Sharing out the kinetic energy in H₇⁶⁺ as a piece of the body-centred cubic lattice

Nuclei 1–7, each of charge 1, are fixed at (0,2,1), (1,1,2), (1,3,0), (2,0,1), (2,2,1), (2,2,3) and (3,3,2), in units of 1.5/√3. An electron in ℝ³, at distances r₁, …, r₇ from them, has H = −½Δ − 1/r₁ − … − 1/r₇ in atomic units. How well do fragments of fewer than 7 nuclei bound its ground energy E from below?

Bounds are rounded outwards (lower ones down, upper ones up). Gaps, and the percentages of them closed, come from the printed bounds.

The point group Cs makes the sites within {1,6} and {3,7} equivalent. The distances are
site | to 1 | to 2 | to 3 | to 4 | to 5 | to 6 | to 7
1 | 0 | 1.5 | 1.5 | 2.45 | 1.73 | 2.45 | 2.87
2 | 1.5 | 0 | 2.45 | 1.5 | 1.5 | 1.5 | 2.45
3 | 1.5 | 2.45 | 0 | 2.87 | 1.5 | 2.87 | 2.45
4 | 2.45 | 1.5 | 2.87 | 0 | 1.73 | 2.45 | 2.87
5 | 1.73 | 1.5 | 1.5 | 1.73 | 0 | 1.73 | 1.5

If H is an average of Hamiltonians with charges on fewer sites, E is at least the average of their ground energies, since H's ground state is a trial state for each of these fragments. If each fragment's weight is shared among its images under Cs, it's enough to match the total charges 2 on {1,6}, 1 on {2}, 2 on {3,7}, 1 on {4} and 1 on {5}. Single atoms do best with charge 7 each and the weights 2/7, 1/7, 2/7, 1/7 and 1/7, which gives E ≥ −24.5. For more sites, a search with linear programs picks weights, and charges in steps of 0.5. Beyond pairs it skips some sets of sites, favouring the most spread out. Pairs are certified in spheroidal coordinates, larger fragments by Birman–Schwinger.

With nearest-neighbour pairs:
−½Δ − 4/r₁ − 3/r₂ (sites 1.5 apart) ≥ −10.03, weight 1/12
−½Δ − 4/r₁ − 3/r₃ (sites 1.5 apart) ≥ −10.03, weight 5/12
−½Δ − 3/r₂ − 4/r₄ (sites 1.5 apart) ≥ −10.03, weight 1/4
−½Δ − 3/r₃ − 4/r₅ (sites 1.5 apart) ≥ −10.03, weight 1/4
The charges add up: (1/12)(4) + (5/12)(4) = 2 on {1,6}; (1/12)(3) + (1/4)(3) = 1 on {2}; (5/12)(3) + (1/4)(3) = 2 on {3,7}; (1/4)(4) = 1 on {4}; (1/4)(4) = 1 on {5}. So E ≥ −(1/12)(10.03) − (5/12)(10.03) − (1/4)(10.03) − (1/4)(10.03) ≥ −10.03.

With all pairs:
−½Δ − 3.5/r₁ − 3.5/r₄ (sites 2.45 apart) ≥ −7.58, weight 1/7
−½Δ − 3.5/r₁ − 3.5/r₅ (sites 1.73 apart) ≥ −8.29, weight 2/7
−½Δ − 3.5/r₁ − 3.5/r₇ (sites 2.87 apart) ≥ −7.36, weight 1/7
−½Δ − 3.5/r₂ − 3.5/r₃ (sites 2.45 apart) ≥ −7.58, weight 2/7
−½Δ − 3.5/r₃ − 3.5/r₄ (sites 2.87 apart) ≥ −7.36, weight 1/7
The charges add up: (1/7)(3.5) + (2/7)(3.5) + (1/7)(3.5) = 2 on {1,6}; (2/7)(3.5) = 1 on {2}; (1/7)(3.5) + (2/7)(3.5) + (1/7)(3.5) = 2 on {3,7}; (1/7)(3.5) + (1/7)(3.5) = 1 on {4}; (2/7)(3.5) = 1 on {5}. So E ≥ −(1/7)(7.58) − (2/7)(8.29) − (1/7)(7.36) − (2/7)(7.58) − (1/7)(7.36) ≥ −7.72.

With triples:
−½Δ − 2.5/r₁ − 2.5/r₄ − 2.5/r₅ (sites 2.45, 1.73, 1.73 apart) ≥ −6.23, weight 4/15
−½Δ − 2/r₁ − 2/r₄ − 2/r₆ (sites 2.45, 2.45, 2.45 apart) ≥ −3.88, weight 1/6
−½Δ − 2.5/r₁ − 2.5/r₅ − 2.5/r₆ (sites 1.73, 2.45, 1.73 apart) ≥ −6.23, weight 2/15
−½Δ − 2/r₂ − 2/r₃ − 2/r₇ (sites 2.45, 2.45, 2.45 apart) ≥ −3.88, weight 1/6
−½Δ − 2.5/r₂ − 2.5/r₃ − 2.5/r₇ ≥ −5.35, weight 4/15
The charges add up: (4/15)(2.5) + (1/6)(4) + (2/15)(5) = 2 on {1,6}; (1/6)(2) + (4/15)(2.5) = 1 on {2}; (1/6)(4) + (4/15)(5) = 2 on {3,7}; (4/15)(2.5) + (1/6)(2) = 1 on {4}; (4/15)(2.5) + (2/15)(2.5) = 1 on {5}. So E ≥ −(4/15)(6.23) − (1/6)(3.88) − (2/15)(6.23) − (1/6)(3.88) − (4/15)(5.35) ≥ −5.22.

With quadruples:
−½Δ − 2/r₁ − 1.5/r₄ − 2/r₅ − 2/r₆ (sites 2.45, 1.73, 2.45, 1.73, 2.45, 1.73 apart) ≥ −5.39, weight 1/2
−½Δ − 2/r₂ − 2/r₃ − 0.5/r₄ − 2/r₇ (sites 2.45, 1.5, 2.45, 2.87, 2.45, 2.87 apart) ≥ −4.14, weight 1/2
The charges add up: (1/2)(4) = 2 on {1,6}; (1/2)(2) = 1 on {2}; (1/2)(4) = 2 on {3,7}; (1/2)(1.5) + (1/2)(0.5) = 1 on {4}; (1/2)(2) = 1 on {5}. So E ≥ −(1/2)(5.39) − (1/2)(4.14) ≥ −4.77.

All 7 nuclei together, with 9 Sturmian shells each, give −4.3275 ≤ E ≤ −4.3180 in 2.2 s. Gaps are measured from −4.3180.
fragments | site sets tried | lower | gap/(−E) | previous gap closed | added time
atoms | 5 | −24.5 | 467% | – | –
nearest-neighbour pairs | 5 | −10.03 | 132% | 72% | 0.5 s
all pairs | 13 | −7.72 | 79% | 40% | 0.4 s
triples | 12 | −5.22 | 21% | 73% | 10 s
quadruples | 9 | −4.77 | 10% | 50% | 28 s

By weight, the chosen pairs are 2.36 apart, against 2.07 over all 21 pairs. Searching again without one pair and its equivalents takes −7.72 to −7.78 for {2,3}, −7.72 for {1,4}, −7.72 for {1,5}, −7.72 for {1,7} and −7.72 for {3,4}. The pair bound lets each fragment choose its own state, with these uncertified moments:
state | ⟨−½Δ⟩ | ⟨1/r⟩ at 1,6 | ⟨1/r⟩ at 2 | ⟨1/r⟩ at 3,7 | ⟨1/r⟩ at 4 | ⟨1/r⟩ at 5
{1,4}, charges 3.5, 3.5 | 6.01 | 1.94 | – | – | 1.94 | –
{1,5}, charges 3.5, 3.5 | 5.63 | 1.99 | – | – | – | 1.99
{1,7}, charges 3.5, 3.5 | 6.08 | 1.92 | – | 1.92 | – | –
{2,3}, charges 3.5, 3.5 | 6.01 | – | 1.94 | 1.94 | – | –
{3,4}, charges 3.5, 3.5 | 6.08 | – | – | 1.92 | 1.92 | –
all 7 | 0.91 | 0.702 | 0.930 | 0.596 | 0.602 | 1.10
On average they pay 5.92 of kinetic energy for 13.6 of attraction, where the real state pays 0.91 for 5.2.

The nuclei repel by at least 10.90, so the −10.03 from nearest-neighbour pairs, unlike the atoms' bound, puts this geometry above −0.5, the energy of hydrogen and 6 distant bare nuclei.